The Hartree–Fock weight in chlorine dioxide, from energy moments

Chlorine dioxide, ClO₂, lies in the yz plane, with z pointing from Cl along the bisector of its two equal bonds. It has Cl–O = 1.52 Å and ∠OClO = 118°. Ĥ is the Coulomb Hamiltonian of 19 electrons (14 more are frozen) in 12 orbitals: 5a₁² 3b₂² 6a₁² 7a₁² 2b₁² 4b₂² 5b₂² 8a₁² 1a₂² 3b₁¹ of Hartree–Fock (ROHF) in cc-pVDZ, and the 2 virtual combinations closest to the STO-3G space. Its rounded integrals define a finite-basis problem, not the continuum one. Energies are in mEh, with totals counted from E(ROHF) = −608.944 Eh. The spin-averaged Fock levels are 5a₁ −1528 (52% on O), 3b₂ −1382 (80% on O), 6a₁ −1017 (53% on O), 7a₁ −716 (51% on O), 2b₁ −708 (66% on Cl), 4b₂ −707 (72% on O), 5b₂ −524 (100% on O), 8a₁ −516 (85% on O), 1a₂ −512 (100% on O), 3b₁ −239 (65% on O), 9a₁ 283 (60% on O) and 6b₂ 360 (52% on Cl). Percentages are uncertified weights of orbitals on sets of like atoms and, below, of vectors in excitations i → a of the ROHF determinant (only the largest are listed).

ψ is the lowest of 2106 ²B₁ states (in C₂v), with energy E₀. Bound w = |⟨Φ|ψ⟩|², for the ROHF determinant Φ, from its Lanczos coefficients a_k (diagonal) and b_k, which encode its energy moments, and a sharp floor under the second level. Bounds are rounded outwards. Widths are taken from the printed bounds; other table entries, intermediate steps and diagnostics use unrounded values.

As exceptions, (V/D)², the share of the variance and the share of the slack come from the printed numbers.

The second ²B₁ level (60% 2b₁ → 3b₁), rounded down, is β = 172. A verified Cholesky factorization of Ĥ − β plus a rank-one term proves that only ψ lies below it (this step needs the whole matrix, and is not timed below). So w is Φ's whole weight below 172. These are the heaviest excitations in ψ, each with the norm V and mean energy D of its part of ĤΦ, and the first-order weight (V/D)² (all uncertified):
excitation | coupling V | energy D | (V/D)² | weight in ψ
5b₂ 1a₂ → 3b₁ 9a₁ | 120 | 661 | 0.033 | 0.021
8a₁ 1a₂ → 3b₁ 6b₂ | 120 | 758 | 0.025 | 0.015
8a₁ → 9a₁ | 3 | 399 | 5.7×10⁻⁵ | 0.0071
5b₂ → 6b₂ | 2 | 496 | 1.6×10⁻⁵ | 0.0057
5b₂ 8a₁ → 9a₁ 6b₂ | 95 | 1016 | 0.0087 | 0.0055

Their V² make up 22% of the variance, b₁² = 419.51². With a₁ = 0, Cantelli's inequality gives w ≥ 172²/(172² + 419.51²) ≈ 0.143. Next, a₂ = 1754.40, so the Ritz values are 877.2 ∓ √(877.2² + 419.51²) = −95.15 and 1849.55. As E₀ is below the first, averaging (Ĥ − 1849.55)² in Φ gives w ≤ (419.51² + 1849.55²)/1944.70² ≈ 0.952 (Gauss). For the other side, the pivots of the Lanczos matrix minus β start from d₁ = −172, with d₂ = 1754.40 − 172 + 419.51²/172 = 2605.6. Closing the chain with a* = β + b₂²/d₂ = 172 + 860.09²/2605.6 = 455.9 makes β an eigenvalue, with the levels −207.7, 172 and 2246 (Gauss–Radau) and the lowest eigenvector (1, −0.4951, 0.6417). No spectrum with these moments has less weight below β (Chebyshev–Markov–Stieltjes), so w ≥ 1/(1 + 0.4951² + 0.6417²) ≈ 0.603.

Repeating this for 10 steps (21 ms to find a_k and b_k), the lowest levels also enclose E₀ (Lehmann, Ritz). The last column uses the uncertified w = 0.8903:
k | a_k | b_k | d_k | a* | E₀ ≥ | E₀ ≤ | w ≥ | w ≤ | width/(1 − w)
1 | 0 | 420 | −172 | −851 | −1023.2 | 0 | 0.143 | 1 | 7.8
2 | 1754 | 860 | 2606 | 456 | −207.7 | −95.1 | 0.603 | 0.952 | 3.2
3 | 2583 | 1405 | 2127 | 1101 | −141.6 | −110.6 | 0.791 | 0.929 | 1.3
4 | 3400 | 1780 | 2299 | 1550 | −126.8 | −115.5 | 0.856 | 0.918 | 0.57
5 | 3326 | 1862 | 1775 | 2125 | −123.3 | −118.0 | 0.874 | 0.909 | 0.32
6 | 3962 | 1778 | 1837 | 1893 | −121.9 | −119.5 | 0.883 | 0.902 | 0.17
7 | 3482 | 1670 | 1589 | 1927 | −121.4 | −120.2 | 0.8873 | 0.8967 | 0.086
8 | 3199 | 1513 | 1272 | 1972 | −121.16 | −120.71 | 0.8888 | 0.8934 | 0.042
9 | 3590 | 1838 | 1618 | 2260 | −121.09 | −120.88 | 0.8895 | 0.8919 | 0.022
10 | 3810 | 1471 | 1549 | 1569 | −121.050 | −120.972 | 0.88993 | 0.89093 | 0.0091

At k = 3, 72% of the slack is in the lower bound, whose spectrum puts 0.16 at 172. The true second level has 0.019, and the heaviest excited levels have 0.019 at 172 (60% 2b₁ → 3b₁), 0.0058 at 304 (74% 5b₂ → 6b₂) and 0.012 at 674 (17% 4b₂ 1a₂ → 3b₁ 9a₁), uncertified. Lowering β to 25 or −62 would leave w ≥ 0.551 or 0.132. Knowing E₀ = −121.02 would give Eckart's w ≥ 172/293.02 ≈ 0.586, and Gordon's w ≤ 1/(1 + (121.02/419.51)²) ≈ 0.924, and then [0.844, 0.907] at k = 2, [0.877, 0.900] at k = 3 and [0.8857, 0.8944] at k = 4.

Varying Cl–O, with new orbitals each time:
Cl–O | b₁ | a₂ | b₂ | β | w ≥ (Cantelli) | w at k = 2 | w later | heaviest excitation
1.30 Å | 388 | 2444 | 983 | 380 | 0.489 | [0.860, 0.977] | [0.9584, 0.9611] at k = 6 | 0.64% 1a₂ 5b₂ → 3b₁ 9a₁
1.52 Å | 420 | 1754 | 860 | 172 | 0.143 | [0.603, 0.952] | [0.8888, 0.8934] at k = 8 | 2.1% 5b₂ 1a₂ → 3b₁ 9a₁
1.80 Å | 401 | 1256 | 764 | −74 | none | [0.016, 0.922] | [0.6617, 0.6666] at k = 15 | 7.4% 5b₂ 1a₂ → 3b₁ 9a₁
2.40 Å | 247 | 1444 | 400 | −201 | none | [0, 0.974] | [0, 0.0016] at k = 20 | 13% 4b₂ 1a₂ 5b₂ → 3b₁ 9a₁ 6b₂

So w falls at each step from 1.30 Å to 2.40 Å.